Is there a gap in a chain of 4 species with biased exchange?

Each site of an infinite chain has the states |0⟩, |1⟩, |2⟩, |3⟩, and H = Σhᵢ, where hᵢ acts on 2 consecutive sites as P₁ + P₂ + P₃ + P₄ + P₅ + P₆, with orthogonal projectors on
P₁: |01⟩ − 2|10⟩
P₂: |02⟩ − 2|20⟩
P₃: 3|03⟩ − |30⟩
P₄: |12⟩ − 4|21⟩
P₅: |13⟩ − 4|31⟩
P₆: 2|23⟩ − |32⟩
Bound Δ, the infimum of the positive spectrum over all finite defects and domain walls between zero-energy states.

All bounds are rounded outwards (lower ones down, upper ones up). The percentage after “at least” comes from the printed bounds, and is rounded down.

The moves conserve the counts N(1), N(2) and N(3). Up to period 3, the repeating patterns on which no term acts are 0, 1, 2 and 3.

Upper bounds. H maps a finite defect in such patterns only to other shapes and positions of it, and any positive level among these is at least Δ (z is the Bloch phase per step, tried at ±1). A search of hundreds of defects for low levels gave these examples:
- …111 2 111… only hops, in steps of 1. On it 17H = 17 − 4z − 4z⁻¹. At z = 1 this is 9/17.
- …000 3 000… only hops, in steps of 1. On it 10H = 10 − 3z − 3z⁻¹. At z = 1 this is 2/5.
- …000 1 000… only hops, in steps of 1. On it 5H = 5 − 2z − 2z⁻¹. At z = 1 this is 1/5.
- …111 33 000… reaches more than 1000 shapes. Keeping 3, 10, 40, 200, 1000 of them, always adding the narrowest neighbour (widths up to 3, 4, 5, 7, 8), and minimizing ⟨H²⟩/⟨H⟩, which ignores zero modes, gives Δ ≤ 0.750, 0.301, 0.0558, 0.0103, 0.00710.

On 3 sites, h₁+h₂ splits the strings on which it acts into connected classes:
001 010 100 (and 5 more with this spectrum): [[1,−2,0], [−2,5,−2], [0,−2,4]]/5, eigenvalues 0, 3/5, 7/5
003 030 300 (and 1 more with this spectrum): [[9,−3,0], [−3,10,−3], [0,−3,1]]/10, eigenvalues 0, 7/10, 13/10
012 021 102 120 201 210 (and 1 more with this spectrum): [[22,−20,−34,0,0,0], [−20,97,0,0,−34,0], [−34,0,85,−34,0,0], [0,0,−34,73,0,−20], [0,−34,0,0,85,−34], [0,0,0,−20,−34,148]]/85, eigenvalues 0, 3/5 (×2), 7/5 (×2), 2
013 031 103 130 301 310: [[44,−40,−68,0,0,0], [−40,313,0,0,−51,0], [−68,0,289,−51,0,0], [0,0,−51,27,0,−40], [0,−51,0,0,51,−68], [0,0,0,−40,−68,296]]/170, characteristic polynomial x(x − 2)(850x² − 1700x + 273)², eigenvalues 0, 0.176 (×2), 1.82 (×2), 2
112 121 211 (and 3 more with this spectrum): [[1,−4,0], [−4,17,−4], [0,−4,16]]/17, eigenvalues 0, 13/17, 21/17
123 132 213 231 312 321: [[73,−34,−20,0,0,0], [−34,22,0,0,−20,0], [−20,0,85,−20,0,0], [0,0,−20,148,0,−34], [0,−20,0,0,85,−20], [0,0,0,−34,−20,97]]/85, eigenvalues 0, 13/17 (×2), 21/17 (×2), 2

Lower bounds. Let εₘ be the least nonzero level of m consecutive terms with open ends. Terms more than 1 apart commute, so their products are ≥ 0, and ‖h‖ ≤ 1. Squaring the block and adding its translates, as Knabe did, then gives Δ ≥ (mεₘ − 1)/(m − 1), which no length below makes positive. A semidefinite program also looks for a γ for which H² − γH splits into positive m-term pieces and positive distant products, so Δ ≥ γ.
m | largest matrix | εₘ ≥ | in the class of | unknowns in the program | γ | seconds
2 | 6 | 0.1760 | 013 | 6 | fails (≈ −0.65) | 0.05
3 | 24 | 0.0578 | 0013 | 96 | fails (≈ −0.13) | 0.1
4 | 60 | 0.0275 | 01133 | 1230 | fails (≈ −0.059) | 2
5 | 180 | 0.00898 | 000133 | – | not run | 0.4

So Δ ≤ 0.00710, and none of these lower bounds is positive. The level ε₅ exceeds Δ by at least 26%.